Magnetization steps of spins 1/2 on a polyhedron of 20 triangles and 5 quadrilaterals

All 17 sites have spin s = 1/2. H = Σ J Sᵢ·Sⱼ over 40 bonds:
J = 1 on the path 1–2–…–17, 1–3, 1–7, 1–8, 2–4, 2–9, 2–10, 3–5, 3–6, 4–10, 4–11, 5–11, 5–16, 6–17, 7–14, 7–17, 8–13, 8–14, 9–13, 10–12, 11–16, 12–15, 13–15, 14–17, 15–17
Bound the lowest energy E(S) of each total spin. With M the total Sᶻ, which M are provably the ground state's in H − hM?

Bounds on E(S) are rounded outwards (lower ones down, upper ones up), and the largest ε is rounded up. Gaps, steps and percentages come from the printed numbers.

The polarized state has E(17/2) = 40×0.25 = 10. A magnon Σ uᵢS⁻ᵢ lowers this by ε if εuᵢ = Σⱼ J sⱼ(uᵢ − uⱼ). Here Σⱼ J sⱼ is 2 on {1,6,9,12,16} and 2.5 on {2,3,4,5,7,8,10,11,13,14,15,17}, which leads to ε(ε² − 4ε + 5/2)(ε² − (11/2)ε + 29/4)²(ε² − 6ε + 17/2)(ε⁴ − (19/2)ε³ + (127/4)ε² − (173/4)ε + 79/4)² = 0. The largest ε is the top root of ε² − 6ε + 17/2, just under 3.7072. Magnons are bosons whose hard cores and SᶻSᶻ repulsion (J > 0) only raise the energy, so E(17/2 − k) ≥ 10 − 3.7072k, and ε is the saturation field.

For S = 7/2, split H − (40/11)M into solvable pieces and their symmetry images, whose minima add up to a lower bound. S(A) sums the spins on the sites A, and a ⊗ b → c gives the sizes of two spins and of their sum. M′ is a piece's own M:
  (3/11) S₂·S(1,9) − (9/22)M′ is least at 1/2 ⊗ 1 → 1/2: (3/11)×(−1) − (9/22)×(1/2) = −21/44 [10 images]
  (3/11) S(1,2,3)² − (9/11)M′ is least at spin 1/2: (3/11)×(3/4) − (9/11)×(1/2) = −9/44 [10 images]
  (5/22) S(2,3,4)² − (15/22)M′ is least at spin 1/2: (5/22)×(3/4) − (15/22)×(1/2) = −15/88 [10 images]
  (1/22) S(1,4)·S(2,3) − (1/22)M′ is least at 1 ⊗ 1 → 0: (1/22)×(−2) − (1/22)×0 = −1/11 [10 images]
  (3/22) S(1,6)·S(3,7) − (3/22)M′ is least at 1 ⊗ 1 → 0: (3/22)×(−2) − (3/22)×0 = −3/11 [5 images]
Bonds in several pieces get their full J: 6/11 + 3/11 + 3/22 + 1/22 = 1 on 1–2; 6/11 + 5/11 = 1 on 2–3; 2×5/11 + 2×1/22 = 1 on 2–4 (and bonds equivalent by symmetry). The pieces' fields total 2×9/11 + 4×9/22 + 2×3/22 + 2×1/22 = 40/11 on 1, 6, 9, 12, 16; 2×9/11 + 2×15/22 + 9/22 + 3/22 + 2×1/22 = 40/11 on 2, 3, 5, 7, 8, 10, 11, 13, 15, 17; 5×15/22 + 5×1/22 = 40/11 on 4, 14. Subtract the squares' s(s+1) terms, 45/4. The sum is −10×21/44 − 10×9/44 − 10×15/88 − 10×1/11 − 5×3/11 − 45/4 = −485/22, so at M = S, E(S) ≥ −485/22 + (40/11)S.

A moment bound minimizes ⟨H⟩ requiring only ⟨O†O⟩ ≥ 0 for spin polynomials O of a given degree, and that S² acts as S(S+1) in the moments used. From degree 2 it also uses two facts about a sector's lowest state: ⟨[H, Sᵢ·Sⱼ×Sₖ]⟩ = 0, and ⟨[O, [H, O]]⟩ ≥ 0 for O = Σ c Sᵢ·Sⱼ. At S = 7/2 the sizes are 14 (<0.1 s) and 428 (0.7 s) moments. Certified bounds on E(S), with the pieces retuned for each S:
S | multiplets | magnons ≥ | pieces ≥ | degree 1 ≥ | degree 2 ≥ | trial ≤
15/2 | 16 | 6.292 | 6.111 | −2.919 | 6.151 | 6.293
13/2 | 119 | 2.585 | 2.222 | −6.106 | 2.519 | 2.834
11/2 | 544 | −1.122 | −1.667 | −8.863 | −0.707 | −0.262
9/2 | 1700 | −4.829 | −5.556 | −11.193 | −3.425 | −2.993
7/2 | 3808 | −8.536 | −9.319 | −13.098 | −5.650 | −5.218
5/2 | 6188 | −12.244 | −11.000 | −14.578 | −7.375 | −6.964
3/2 | 7072 | −15.951 | −11.000 | −15.410 | −8.567 | −8.294
1/2 | 4862 | −19.658 | −11.000 | −15.715 | −9.095 | −8.498

Relative to the spectrum's width, about 10 + 8.498 = 18.498, the worst gaps to the trial energies are 60% for magnons (at S = 1/2), 22% for pieces (at S = 7/2), 50% for degree 1 (at S = 15/2) and 3.2% for degree 2 (at S = 1/2).

M = S is lowest wherever its trial energy − hS is below the lower bound − hS′ of every other spin S′. That proves these steps below saturation:
  M = 3/2 between h = −8.294 + 9.095 = 0.801 and −7.375 + 8.294 = 0.919
This, at 3/17 of the full M, spans 3.2% of the saturation field. The table leaves M = 1/2, 5/2, 7/2, 9/2, 11/2, 13/2 and 15/2 undecided.